Building the Kantorovich potential of three electrons on 6 sites of a triangular lattice

A finite lattice model has three electrons, at most one per site. Along two unit vectors at 60°, the sites are A (2,0), B (1,1), C (2,1), D (0,2), E (1,2), F (2,2):

    A
   B C
  D E F

The Coulomb pair energy 60/r is rounded to w = 60, 35, 30 at squared distances r² = 1, 3, 4. The mean occupations are ρ = A 0.3, B 0.3, C 0.9, D 0.2, E 0.4, F 0.9. A plan is a mixture of configurations (lists of occupied sites) with these means, and V is the least mean repulsion of any plan. No quantum state with these occupations has less.

The pair energies are
   B  C  D  E  F
A 60 60 30 35 30
B    60 60 60 35
C       35 60 60
D          60 30
E             60

Given any potential u on the sites, call a configuration's repulsion minus its sum of u its net energy. If c is the lowest of the 20 net energies, averaging gives V ≥ c + Σ u_i ρ_i. Start from u = 0. The lowest configuration is ADF, so V ≥ c = 30 + 30 + 30 = 90.

If every lowest configuration has at most k electrons in a set S, but ρ(S) > k, raising u on S by δ gains δ(ρ(S) − k), until a fuller configuration ties. Each step scans many sets for an S with a large gain. It lists the configurations that are lowest, then one that ties with them soonest and its present net energy.
1. S = BCE has ρ = 1.6 but gets none from ADF. BCE has 3 there, at 180, so δ = 90/3 = 30. Now u = (0, 30, 30, 0, 30, 0), c = 90, V ≥ 138.
2. S = CEF has ρ = 2.2 but gets at most 2 from ADF, BCE. CEF has 3 there, at 180 − 30 − 30 = 120, so δ = 30. Now u = (0, 30, 60, 0, 60, 30), c = 30, V ≥ 144.
3. S = ABDF has ρ = 1.7 but gets 1 from BCE, CEF. AEF has 2 there, at 125 − 60 − 30 = 35, so δ = 5. Now u = (5, 35, 60, 5, 60, 35), c = 25, V ≥ 147.5.
4. S = ACF has ρ = 2.1 but gets at most 2 from AEF, BCE, BCF, BEF, CDF, CEF. ACF has 3 there, at 150 − 5 − 60 − 35 = 50, so δ = 25. Now u = (30, 35, 85, 5, 60, 60), c = −25, V ≥ 150.
5. S = ABCDE has ρ = 2.1 but gets 2 from ACF, AEF, BCF, CDF, CEF. ACE has 3 there, at 155 − 30 − 85 − 60 = −20, so δ = 5. Now u = (35, 40, 90, 10, 65, 60), c = −35, V ≥ 150.5.

The lowest configurations can now be mixed into ρ, and such a plan attains the bound:
probability | configuration | repulsion | sum of u
0.3 | BCF | 60 + 35 + 60 = 155 | 190
0.2 | CDF | 35 + 60 + 30 = 125 | 160
0.2 | CEF | 60 + 60 + 60 = 180 | 215
0.1 | ACE | 60 + 35 + 60 = 155 | 190
0.1 | ACF | 60 + 30 + 60 = 150 | 185
0.1 | AEF | 35 + 30 + 60 = 125 | 160
Hence V = 0.3·155 + 0.2·125 + 0.2·180 + 0.1·155 + 0.1·150 + 0.1·125 = 150.5, which is 29.95 below the mean field, Σ_{i<j} w_ij ρ_i ρ_j = 180.45. Relative to that 29.95, the gap was 202% initially, 42% after step 1, 10% after step 3 and 1.7% after step 4.